Jaynes–Cummings–Hubbard model on the four-dimensional hypercubic lattice at filling 1

Each site of the infinite four-dimensional hypercubic lattice holds any number of photons a, and one two-level atom with lowering operator σ, so that n = a†a + σ†σ counts excitations. A site has 8 neighbours.
H = −Σ_⟨ij⟩ K_ij + Σ u_i, with K_ij = a_i†a_j + h.c. and u = 30σ†σ − 60(a†σ + σ†a).
Bound e, the lowest energy per site at mean density ⟨n⟩ = 1.

Bounds and percentage ranges are rounded outwards (lower ends down, upper ends up). Gaps and other percentages come from the printed numbers.

Anderson's bound writes H as a sum of overlapping cluster Hamiltonians h, each at least its lowest level. A chemical potential handles the density: replacing u by v = u + 35n shifts e by 35. Each h conserves N = Σ n, so small N can be diagonalized (levels at or near the minimum are rounded down, to certified floors). For the tail of large N, h is bounded by a sum of one-site floors, since ±K_ij ≤ n_i + n_j, and a tangent to the lower polariton, 15 − √(225 + 3600n), gives u ≥ −2888/91 − (1800/91)n.
A bond has h = −K₁₂ + (1/8)(v₁ + v₂). On |σ, σ⟩, |a, σ⟩, |a, a⟩, |aσ, 0⟩, |a², 0⟩ (symmetrized) it is [65/4, −(15/2)√2, 0, 0, 0; −(15/2)√2, 25/2, −(15/2)√2, −1, 0; 0, −(15/2)√2, 35/4, 0, −2; 0, −1, 0, 25/2, −(15/2)√2; 0, 0, −2, −(15/2)√2, 35/4]. For N = 0…4 the lowest levels are 0, −2.117, −3.5448, −3.501, −2.953. For whole n the floor is (657/728)n − 361/91 ≥ 0.89n − 361/91 on each end, so h ≥ 0.89N − 722/91, which is at least −3.4841 from N = 5 on. So e ≥ −35 + 4 × (−3.5448) ≥ −49.180.

Trial states bound e from above. The best Gutzwiller product of one-site states that was found has probabilities P(0), P(1), … ≈ 0.107, 0.791, 0.098, 0.004, <0.001, … with |⟨a⟩| = 0.61 and |⟨σ⟩| = 0.33. From its unrounded amplitudes, on-site energy −44.4057 and hopping −3.0146 give e ≤ −47.420. Products of clusters of 2 sites, holding 1/8 of the bonds, give −47.433. Those of 3 sites, holding 1/6 of the bonds, give −47.438.

In the table, a cluster's bonds first have equal weights within a class, each with its share of its ends. Then each u, n and bond gets its own weight. The chemical potential is optimized for every entry. Sectors up to the listed N are certified one by one, on symmetric states, which hold the lowest level by Perron–Frobenius. Gaps from the reweighted bounds to −47.438 are relative to T = 3.00, the size of the hopping energy in the cluster product.
clusters | sites | N ≤ | states in the largest sector | e ≥ (equal) | e ≥ (reweighted) | gap | seconds
bonds | 2 | 18 | 37 | −49.179 | −49.179 | 58% | 0.06
pairs of adjacent bonds | 3 | 12 | 301 | −48.680 | −48.608 | 39% | 0.6
4-rings | 4 | 10 | 398 | −48.412 | −48.412 | 32% | 0.2

At the optimum the 4-site cluster has N = 4, and P(n) ≈ 0.075, 0.851, 0.072, 0.002, <0.001, …, against 0.105, 0.794, 0.097, 0.004, <0.001, … in the cluster product. Thus −48.412 ≤ e ≤ −47.438, and the Gutzwiller bound is too high by 0.60% to 34% of T.

With the hopping scaled by s, using reweighted 4-rings:
s | e ≥ | Gutzwiller e ≤
1/4 | −46.935 | −46.846
1/2 | −47.209 | −46.846
3/4 | −47.698 | −46.885
5/4 | −49.332 | −48.312
3/2 | −50.412 | −49.397
2 | −52.883 | −51.891
As e is concave in s, the true hopping energy at s = 1 is at least (−52.883 + 47.438)/1 = −5.445 and at most (−47.438 + 46.935)/0.75 < −0.670.